The third gap of the optical superlattice −8 cos 6x − 5 cos 8x

An atom on the infinite line has H = −d²/dx² + V with V = −8 cos 6x − 5 cos 8x, of period π, in recoil units. Bound the gap between bands 3 and 4.

Bounds are rounded outwards (lower ones down, upper ones up). Percentages, and bounds on the gap for this V, come from the printed numbers.

V is even, so by Floquet theory gap n lies between the levels aₙ and bₙ that grow out of cos nx and sin nx. Here they are a₃ and b₃, of antiperiod π. Adding the amplitudes gives V ≥ v = −13.

a₃ is the second level among cos x, cos 3x, cos 5x, …, where
V cos x = −4 cos 5x − 6.5 cos 7x − 2.5 cos 9x
V cos 3x = −4 cos 3x − 2.5 cos 5x − 4 cos 9x − 2.5 cos 11x
V cos 5x = −4 cos x − 2.5 cos 3x − 4 cos 11x − 2.5 cos 13x
Twice the mean of f(H − E)g, for f and g up to cos 5x, is the matrix

  [1 − E, 0, −4]
  [0, 5 − E, −2.5]
  [−4, −2.5, 25 − E]

At E = 4.75 its pivots in Gaussian elimination (exact in sign) are −3.75, 0.250 and −0.483. As two are negative, min–max gives a₃ < 4.75. On the omitted waves H − E ≥ q² + v − E, where q ≥ 7 is the wave number. So the Schur complement is at least the matrix minus Σ uuᵀ/(q² + v − E), with u each wave's column of couplings. For the lower bound take E = 4.43:

omitted | u | denominator
cos 7x | (−6.5, 0, 0) | 49 − 13 − 4.43 = 31.57
cos 9x | (−2.5, −4, 0) | 81 − 13 − 4.43 = 63.57
cos 11x | (0, −2.5, −4) | 121 − 13 − 4.43 = 103.57
cos 13x | (0, 0, −2.5) | 169 − 13 − 4.43 = 151.57

The entries that change are
(1, 1): −3.43 − 42.25/31.57 − 6.25/63.57 ≈ −4.86661
(1, 2): 0 − 10/63.57 ≈ −0.15731
(2, 2): 0.57 − 16/63.57 − 6.25/103.57 ≈ 0.25796
(2, 3): −2.5 − 10/103.57 ≈ −2.59655
(3, 3): 20.57 − 16/103.57 − 6.25/151.57 ≈ 20.37428

The pivots become −4.87, 0.263 and 0.520. As only one is negative, a₃ ≥ 4.43.

b₃ is the second level among sin x, sin 3x, sin 5x, …, where
V sin x = 4 sin 5x − 1.5 sin 7x − 2.5 sin 9x
V sin 3x = 4 sin 3x + 2.5 sin 5x − 4 sin 9x − 2.5 sin 11x
V sin 5x = 4 sin x + 2.5 sin 3x − 4 sin 11x − 2.5 sin 13x
Up to sin 5x the matrix is

  [1 − E, 0, 4]
  [0, 13 − E, 2.5]
  [4, 2.5, 25 − E]

At E = 12.55 its pivots are −11.6, 0.450 and −0.0536. As two are negative, b₃ < 12.55. For the lower bound take E = 12.25:

omitted | u | denominator
sin 7x | (−1.5, 0, 0) | 49 − 13 − 12.25 = 23.75
sin 9x | (−2.5, −4, 0) | 81 − 13 − 12.25 = 55.75
sin 11x | (0, −2.5, −4) | 121 − 13 − 12.25 = 95.75
sin 13x | (0, 0, −2.5) | 169 − 13 − 12.25 = 143.75

The entries that change are
(1, 1): −11.25 − 2.25/23.75 − 6.25/55.75 ≈ −11.45684
(1, 2): 0 − 10/55.75 ≈ −0.17937
(2, 2): 0.75 − 16/55.75 − 6.25/95.75 ≈ 0.39773
(2, 3): 2.5 − 10/95.75 ≈ 2.39556
(3, 3): 12.75 − 16/95.75 − 6.25/143.75 ≈ 12.53942

The pivots become −11.5, 0.401 and 0.348. As only one is negative, b₃ ≥ 12.25.

So 7.5 ≤ b₃ − a₃ ≤ 8.12. With other numbers of waves in each sector:

waves | a₃ | b₃ | uncertainty/gap | time
2 | [4.19, 5.01] | [10.6, 13.1] | 42% | 3 ms
3 | [4.43, 4.75] | [12.25, 12.55] | 7.9% | 3 ms
4 | [4.44, 4.74] | [12.25, 12.55] | 7.7% | 3 ms
5 | [4.476, 4.557] | [12.307, 12.342] | 1.5% | 3 ms
6 | [4.48542, 4.48595] | [12.3110, 12.3127] | 0.028% | 3 ms
7 | [4.48544, 4.48574] | [12.31113, 12.31152] | 0.0088% | 3 ms
8 | [4.48545, 4.48564] | [12.31115, 12.31131] | 0.0045% | 3 ms
9 | [4.485458, 4.485472] | [12.3111585, 12.3111614] | 0.00022% | 3 ms

The gap therefore lies in [7.8256865, 7.8257034]. Against b₃ ≈ 12.3112, the upper bound from three waves, 12.5484, is 0.2372 too high and the lower one, 12.2596, is 0.0516 too low. Using the smallest denominator throughout would leave it 0.4906 too low. Aronszajn's projection of V − v on the same waves leaves it 0.0439 too low.

Perturbatively, a₃ − b₃ is about twice the amplitude for scattering from wave number −3 to 3. Keeping only forward steps:
−3 → 3: −4
Twice that is about −8.00, which is 1.02 times the true value.

Changing one amplitude:

amplitude of cos 8x | a₃ − b₃
5 | [−7.81, −7.80]
0 | [−7.98, −7.97]
−2.5 | [−7.94, −7.93]
−5 | [−7.83, −7.82]
−10 | [−7.50, −7.49]
−15 | [−7.14, −7.13]